Bounds on the pair-binding energy of an 11-site piece of the triangular lattice in the attractive Hubbard model

The sites, with one orbital each, lie on a triangular grid:

       1           2   3
 4   5   6       7   8
   9      10  11

The 14 nearest-neighbour bonds are 2–3, 4–5–6, 7–8, 10–11, 1–5, 1–6, 2–7, 2–8, 3–8, 4–9, 5–9, 6–10 and 7–11. The Hamiltonian is H = −t Σ hᵢⱼ + U Σ nᵢ↑nᵢ↓, where hᵢⱼ = Σσ (c†ᵢσ cⱼσ + h.c.) hops along a bond. Here t = −1 and U = −1, so energies are in units of |t|.

E(N) is the lowest energy of this finite lattice model with N electrons and any spin. We bound Δ = E(12) + E(10) − 2E(11).

Bounds are rounded outwards (lower ones down, upper ones up). Differences and percentages come from the printed numbers.

The one-electron levels are −1.9683, −1.6443, −1.3723, −1 (twice), −0.7404, 0.0660, 0.8956, 1.4658, 2.6127 and 2.6850, so 11 free electrons leave an open shell, with one in the orbital at −0.7404. Site by site, the frontier orbital is (0.40, −0.19, 0.52, −0.04, 0.07, −0.37, −0.18, −0.19, −0.04, −0.20, 0.52) at −0.7404.

energy | N = 10 | N = 11 | N = 12 | second difference
free electrons | −13.9698 | −14.7102 | −15.4506 | 0.0000
least interaction energy | −5 | −5 | −6 | −1
best determinant found (upper bounds) | −16.554 | −17.600 | −18.843 | −0.197
Lanczos vector (upper bounds) | −16.704 | −17.739 | −19.001 | −0.227

The Lanczos vectors have spins 0, 1/2 and 0. To prove Δ < 0, a lower bound on E(11) must exceed the mean of its neighbours' upper bounds, −17.8525. For each N we minimize ⟨H⟩ over moments for which ⟨A†B⟩ is a positive semidefinite matrix and ⟨A†(Σnᵢ − N)⟩ = 0, averaging over the four permutations of the sites that preserve H, and verify the dual solution in interval arithmetic. For N = 11 every multiplet has a member with total Sᶻ = ½, so that is fixed too. Rung 0 draws A and B from 1, cᵢσ, nᵢ, nᵢ↑nᵢ↓, cᵢ↑cᵢ↓ and the spins Sᵢ, and each later rung adds a family, all together with adjoints, spin-rotated images and i ↔ j.

rung | added | most moments | seconds | E(10) ≥ | E(11) ≥ | E(12) ≥ | Δ ≥ | Δ ≤
0 | – | 515 | 0.4 | −18.970 | −19.711 | −21.451 | −4.943 | 3.717
1 | nᵢ↓cᵢ↑ on the 11 sites | 739 | 0.7 | −16.972 | −17.929 | −19.134 | −0.628 | 0.153
2 | c†ⱼ↓cᵢ↑cᵢ↓ on the 14 bonds | 1672 | 4.7 | −16.890 | −17.869 | −19.111 | −0.523 | 0.033
3 | nᵢcⱼ↑ on the 14 bonds | 3117 | 18 | −16.739 | −17.779 | −19.043 | −0.304 | −0.147
4 | c†ᵢσ cⱼσ′ and cᵢσ cⱼσ′ on the 14 bonds | 4406 | 44 | −16.737 | −17.776 | −19.040 | −0.299 | −0.153

Rung 3 is the first to prove Δ < 0, so no chemical potential makes N = 11 the ground state. Moving one electron between two separate copies that hold 11 each lowers their total energy by 0.153 to 0.299. The last brackets on the three energies are 0.033, 0.037 and 0.039 wide, which makes that on Δ 0.146 wide, or 64% of the trial states' |Δ|.

Rung 2 gives these bounds when it is told less about the sector. With only the mean number fixed, it admits an equal mixture of 10 and 12 electrons, so no list of operators could prove Δ < 0.

rung 2 with | E(10) ≥ | E(11) ≥ | E(12) ≥ | Δ ≥ | Δ ≤
no condition on Sᶻ | −16.890 | −18.093 | −19.111 | −0.523 | 0.481
only ⟨Σnᵢ⟩ = N | −16.890 | −18.093 | −19.112 | −0.524 | 0.481

These are some of the last rung's uncertified moments, with the symmetry-averaged trial states' in brackets.

moment | N = 10 | N = 11 | N = 12
⟨n₁⟩ | 0.661 (0.649) | 0.831 (0.833) | 0.999 (1.001)
⟨n₂⟩ | 1.315 (1.328) | 1.363 (1.369) | 1.395 (1.399)
⟨n₃⟩ | 0.398 (0.379) | 0.654 (0.638) | 0.934 (0.932)
⟨n₄⟩ | 1.173 (1.190) | 1.184 (1.189) | 1.189 (1.187)
⟨n₅⟩ | 1.238 (1.245) | 1.236 (1.240) | 1.236 (1.236)
⟨n₆⟩ | 0.883 (0.885) | 0.994 (1.004) | 1.132 (1.144)
⟨n₇⟩ | 0.766 (0.766) | 0.782 (0.774) | 0.799 (0.781)
Σ⟨nᵢ↑nᵢ↓⟩ | 2.974 (2.916) | 3.257 (3.189) | 3.789 (3.727)

Around other electron numbers, rung 2 gives:

N | E(N) ≥ | E(N) ≤ | Δ ≥ | trial Δ | Δ ≤
7 | −12.570 | −12.353 | – | – | –
8 | −14.200 | −14.007 | 0.062 | 0.564 | 0.950
9 | −15.382 | −15.097 | −0.896 | −0.517 | 0.053
10 | −16.890 | −16.704 | 0.157 | 0.572 | 0.944
11 | −17.869 | −17.739 | −0.523 | −0.227 | 0.033
12 | −19.111 | −19.001 | 0.683 | 0.902 | 1.122
13 | −19.450 | −19.361 | −0.428 | −0.241 | −0.063
14 | −20.039 | −19.962 | 0.761 | 0.927 | 1.081
15 | −19.713 | −19.636 | – | – | –